Critical couplings of the well e^(−r) + 10e^(−3r), from Birman–Schwinger traces

In the continuum in three dimensions, H = −∇² − g v(r) (ħ = 1, mass ½), with v(r) = e^(−r) + 10e^(−3r). Bound states with ℓ = 0 appear at couplings g₁ < g₂ < …. Bound the first two from the sums Tₙ = Σⱼ gⱼ⁻ⁿ, then repeat for v multiplied by e^(−r) and for v multiplied by r.

Bounds are rounded outwards (lower ones down, upper ones up). Percentages come from the printed numbers.

At zero energy the reduced radial function obeys f″ = −g v f. Starting from f(∞) = 1, it is regular when the Jost function D(g) = f(0) vanishes. In f = Σ(−g)ⁿfₙ, with f₀ = 1, each fₙ₊₁ is v fₙ integrated twice from infinity. With D = Σ(−g)ⁿdₙ:

v f₀ = e^(−r) + 10e^(−3r)
f₁ = e^(−r) + 10e^(−3r)/9
d₁ = 1 + 10/9 = 19/9 ≈ 2.111111
v f₁ = e^(−2r) + 100e^(−4r)/9 + 100e^(−6r)/9
f₂ = e^(−2r)/4 + 25e^(−4r)/36 + 25e^(−6r)/81
d₂ = 1/4 + 25/36 + 25/81 = 203/162 ≈ 1.253086
v f₂ = e^(−3r)/4 + 115e^(−5r)/36 + 1175e^(−7r)/162 + 250e^(−9r)/81
f₃ = e^(−3r)/36 + 23e^(−5r)/180 + 1175e^(−7r)/7938 + 250e^(−9r)/6561
d₃ = 1/36 + 23/180 + 1175/7938 + 250/6561 = 1098469/3214890 ≈ 0.3416817
v f₃ = e^(−4r)/36 + 73e^(−6r)/180 + 5659e^(−8r)/3969 + 488125e^(−10r)/321489 + 2500e^(−12r)/6561
f₄ = e^(−4r)/576 + 73e^(−6r)/6480 + 5659e^(−8r)/254016 + 19525e^(−10r)/1285956 + 625e^(−12r)/236196
d₄ = 1/576 + 73/6480 + 5659/254016 + 19525/1285956 + 625/236196 = 6146629/115736040 ≈ 0.05310903
d₅ ≈ 0.005317821, d₆ ≈ 0.0003711261

Decimals are shown rounded, and later steps use unrounded values. D is the determinant Π(1 − g/gⱼ) of a positive kernel, so T₁ = d₁, T₂ = d₁T₁ − 2d₂, and so on by Newton's identities:

T₂ = 361/81 − 203/81 = 158/81 ≈ 1.9506173
T₃ = 3002/729 − 3857/1458 + 1098469/1071630 = 1338257/535815 ≈ 2.4976102
T₄ = 25426883/4822335 − 16037/6561 + 20870911/28934010 − 6146629/28934010 = 459821/137781 ≈ 3.3373324
T₅ ≈ 4.4967184, T₆ ≈ 6.0698982

Positivity means Tₙ^(−1/n) < g₁ < Tₙ₋₁/Tₙ. By Bonferroni's inequalities, the first zero of D cut off at order n is a lower bound for odd n and an upper one for even n. A validated node count gives 0.74042561 < g₁ < 0.74042562, and brackets give each printed bound's relative error, from the middle of that interval.

n | Tₙ^(−1/n) | Tₙ₋₁/Tₙ | zero at order n
1 | 0.473 (36%) | none | 0.473 (36%)
2 | 0.716 (3.3%) | 1.083 (46%) | none
3 | 0.7370 (0.46%) | 0.781 (5.5%) | 0.722 (2.5%)
4 | 0.73986 (0.076%) | 0.7484 (1.1%) | 0.7420 (0.21%)
5 | 0.74032 (0.014%) | 0.7422 (0.24%) | 0.740345 (0.011%)
6 | 0.740405 (0.0028%) | 0.74083 (0.055%) | 0.7404287 (0.00042%)

Four traces also define a 2×2 Ritz problem, (T₁ − gT₂)(T₃ − gT₄) = (T₂ − gT₃)², or g² − 7.996999g + 5.400352 = 0. Its roots G₁ ≈ 0.74463 and G₂ ≈ 7.2524 give g₁ ≤ 0.7447, 1.9 times closer than T₃/T₄, and g₂ ≤ 7.26. Taking G₂⁻⁴ ≈ 0.000361 out of T₄ raises that trace's bound from 0.739860 to g₁ ≥ 0.739881, which removes 3.7% of its error. Taking G₁⁻² ≈ 1.8035 out of T₂ gives g₂ ≥ 2.60, which is 18% below the node count's g₂ ≈ 3.1769.

For v multiplied by e^(−r):
v f₀ = e^(−2r) + 10e^(−4r)
f₁ = e^(−2r)/4 + 5e^(−4r)/8
d₁ = 1/4 + 5/8 = 7/8 = 0.875
v f₁ = e^(−4r)/4 + 25e^(−6r)/8 + 25e^(−8r)/4
f₂ = e^(−4r)/64 + 25e^(−6r)/288 + 25e^(−8r)/256
d₂ = 1/64 + 25/288 + 25/256 = 461/2304 ≈ 0.2000868
v f₂ = e^(−6r)/64 + 35e^(−8r)/144 + 2225e^(−10r)/2304 + 125e^(−12r)/128
f₃ = e^(−6r)/2304 + 35e^(−8r)/9216 + 89e^(−10r)/9216 + 125e^(−12r)/18432
d₃ = 1/2304 + 35/9216 + 89/9216 + 125/18432 = 127/6144 ≈ 0.02067057
v f₃ = e^(−8r)/2304 + 25e^(−10r)/3072 + 439e^(−12r)/9216 + 635e^(−14r)/6144 + 625e^(−16r)/9216
f₄ = e^(−8r)/147456 + e^(−10r)/12288 + 439e^(−12r)/1327104 + 635e^(−14r)/1204224 + 625e^(−16r)/2359296
d₄ = 1/147456 + 1/12288 + 439/1327104 + 635/1204224 + 625/2359296 ≈ 0.001211177
T₂ = 49/64 − 461/1152 = 421/1152 ≈ 0.3654514
T₃ = 2947/9216 − 3227/18432 + 127/2048 = 635/3072 ≈ 0.2067057
T₄ = 4445/24576 − 194081/2654208 + 889/49152 − 1260169/260112384 ≈ 0.1209876
Then g² − 20.38109g + 31.80027 = 0, so 1.69559 ≤ g₁ ≤ 1.7025 and, from T₂, 6.99 ≤ g₂ ≤ 18.7.

For v multiplied by r:
v f₀ = r e^(−r) + 10r e^(−3r)
f₁ = (2 + r)e^(−r) + (20/27 + 10r/9)e^(−3r)
d₁ = 2 + 20/27 = 74/27 ≈ 2.740741
v f₁ = (2r + r²)e^(−2r) + (560r/27 + 100r²/9)e^(−4r) + (200r/27 + 100r²/9)e^(−6r)
f₂ = (7/8 + r + r²/4)e^(−2r) + (785/864 + 215r/108 + 25r²/36)e^(−4r) + (175/1458 + 100r/243 + 25r²/81)e^(−6r)
d₂ = 7/8 + 785/864 + 175/1458 = 44407/23328 ≈ 1.903592
d₃ ≈ 0.5808833, d₄ ≈ 0.09880684
T₂ = 5476/729 − 44407/11664 = 4801/1296 ≈ 3.704475
T₃ = 177637/17496 − 1643059/314928 + 155652244312697/89319288870000 ≈ 6.678403
T₄ ≈ 18.30377 − 7.051810 + 1.592050 − 0.3952274 ≈ 12.44878
Then g² − 6.190111g + 3.023233 = 0, so 0.53238 ≤ g₁ ≤ 0.5346 and, from T₂, 2.20 ≤ g₂ ≤ 5.66.

In these two cases node counts give g₁ ≈ 1.69629 and 0.53261, and g₂ ≈ 8.4181 and 2.6179, so g₂/g₁ goes from 4.29 to 4.96 and 4.92. Bargmann's 1/T₁ now falls short of g₁ by 33% and 31%, and T₂^(−1/2) by 2.5% and 2.4%.